Local energies of the spin-½ Ising chain of linked triangles with a field along x

Each cell n ∈ ℤ has spins aₙ, bₙ and cₙ of length ½ (ħ = 1), and

H = Σₙ [aᶻₙbᶻₙ + bᶻₙcᶻₙ + aᶻₙcᶻₙ + 0.5 cᶻₙaᶻₙ₊₁ − 0.25 (aˣₙ + bˣₙ + cˣₙ)].

Bound the ground-state energy per cell, e, by Barta's inequality with Jastrow functions.

Bounds are rounded outwards (lower ones down, upper ones and ⟨H⟩ up). Gaps come from the printed bounds.

No off-diagonal element in the z basis is positive. The ground state is then nonnegative, so for any ψ > 0, e is an average of the local energy Hψ/ψ per cell over configurations, and at least its minimum. A pattern lists the sites in the order a₁, b₁, c₁, a₂, … and repeats.

For ψ = 1 the local energy is 0.5 on ↑↑↑, −0.75 on ↑↑↓, −0.5 on ↑↓↑, −0.125 on ↑↑↑↑↑↓ and −0.625 on ↑↑↓↑↓↑, and a search of all patterns finds nothing lower than −0.75.

For ψ = Πₙ u^(2 cᶻₙaᶻₙ₊₁), lowering aᶻₙ multiplies ψ by u^(−2cᶻₙ₋₁); lowering bᶻₙ, by 1; lowering cᶻₙ, by u^(−2aᶻₙ₊₁) (with the values before the move).

pattern | local energy | at u = 5/8
↑↑↑ | 0.75 − 0.25u⁻¹ | 0.3500
↑↑↓ | −0.5 − 0.25u | −0.65625
↑↓↑ | −0.25 − 0.25u⁻¹ | −0.6500
↑↑↑↑↑↓ | 0.125 − 0.125(u⁻¹ + u) | −0.1531
↑↑↓↑↓↑ | −0.375 − 0.125(u⁻¹ + u) | −0.6531

Each piece of the local energy depends on at most three consecutive spins, so a configuration is a path through overlapping words, and the lowest is a cycle. The table shows a few, including the lowest from a search of them all, the pattern ↑↑↓, so e ≥ −0.65625.

For ψ = Πₙ u^(2 (aᶻₙbᶻₙ + bᶻₙcᶻₙ)) v^(2 aᶻₙcᶻₙ) w^(2 cᶻₙaᶻₙ₊₁), lowering aᶻₙ multiplies ψ by u^(−2bᶻₙ) v^(−2cᶻₙ) w^(−2cᶻₙ₋₁); lowering bᶻₙ, by u^(−2aᶻₙ − 2cᶻₙ); lowering cᶻₙ, by u^(−2bᶻₙ) v^(−2aᶻₙ) w^(−2aᶻₙ₊₁).

pattern | local energy | at u = 5/8, v = 7/12, w = 5/8
↑↑↑ | 0.875 − 0.125u⁻² − 0.25u⁻¹v⁻¹w⁻¹ | −0.5421
↑↑↓ | −0.5 − 0.125(u⁻¹vw + uvw) | −0.6014
↑↓↑ | −0.125 − 0.25uv⁻¹w⁻¹ − 0.125u² | −0.6024
↑↑↑↑↑↓ | 0.1875 − 0.0625(u⁻² + u⁻¹v⁻¹w⁻¹ + u⁻¹v⁻¹w + u⁻¹vw⁻¹ + uvw) | −0.4615
↑↑↓↑↓↑ | −0.3125 − 0.0625(u⁻¹vw⁻¹ + uv⁻¹w⁻¹ + uv⁻¹w + uvw + u²) | −0.5935

With words of four spins, the search finds no cycle below the pattern ↑↓↑, so e ≥ −0.6024.

A matrix-product state of bond dimension 32 gives e ≤ −0.5751. Each row below optimizes one factor for every product of z components of its type and of even degree. Distances count places in the order above. The factors printed above were simplified, so a row of the same type can do better. A gap is the distance to −0.5751 as a fraction of |e| ≈ 0.5751.

products | factors | e ≥ | gap | some lowest patterns | ⟨H⟩ in ψ | time
pairs, distance ≤ 1 | 3 | −0.655 | 14% | ↑↓↓, ↓↑↓, ↓↓↑ | −0.404 | 0.02 s
pairs, distance ≤ 2 | 6 | −0.601 | 4.5% | ↑↑↑, ↑↓↓, ↓↑↑ | −0.565 | 0.03 s
pairs, distance ≤ 3 | 9 | −0.588 | 2.2% | ↑↓↓, ↓↑↑, ↓↓↑ | −0.5719 | 0.07 s
pairs, distance ≤ 4 | 12 | −0.586 | 1.9% | ↑↓↑↓↑↓, ↑↑↑↑↓↓↑↓↑↓↓↑, ↑↑↓↑↑↓↑↓↓↑↓↓ | −0.5727 | 0.07 s
pairs, distance ≤ 5 | 15 | −0.5831 | 1.4% | ↑↓↓, ↓↓↑, ↑↑↓↓↓↑ | −0.5737 | 0.3 s
pairs, distance ≤ 6 | 18 | −0.5825 | 1.3% | ↑↓↓, ↓↓↑, ↑↑↓↓↓↑ | not computed | 0.8 s
degree ≤ 4, distance ≤ 3 | 12 | −0.586 | 1.9% | ↑↓↓, ↓↓↑, ↓↑↑↓↓↑ | −0.5733 | 0.07 s
degree ≤ 4, distance ≤ 4 | 24 | −0.5816 | 1.1% | ↑↑↑↓↓↓, ↑↓↑↓↑↓, ↓↑↑↓↓↑ | −0.57441 | 0.4 s

So local energies and that state give −0.5816 ≤ e ≤ −0.5751. The lower bound comes from the optimized factors of the row “degree ≤ 4, distance ≤ 4”, by a separate certificate that is not printed. For comparison, locally translation-invariant density matrices on seven spins give e ≥ −0.5778 (0.3 s), a gap of 0.0027, which is 2.4 times narrower than the 0.0065 of local energies. Altogether, with those density matrices, −0.5778 ≤ e ≤ −0.5751.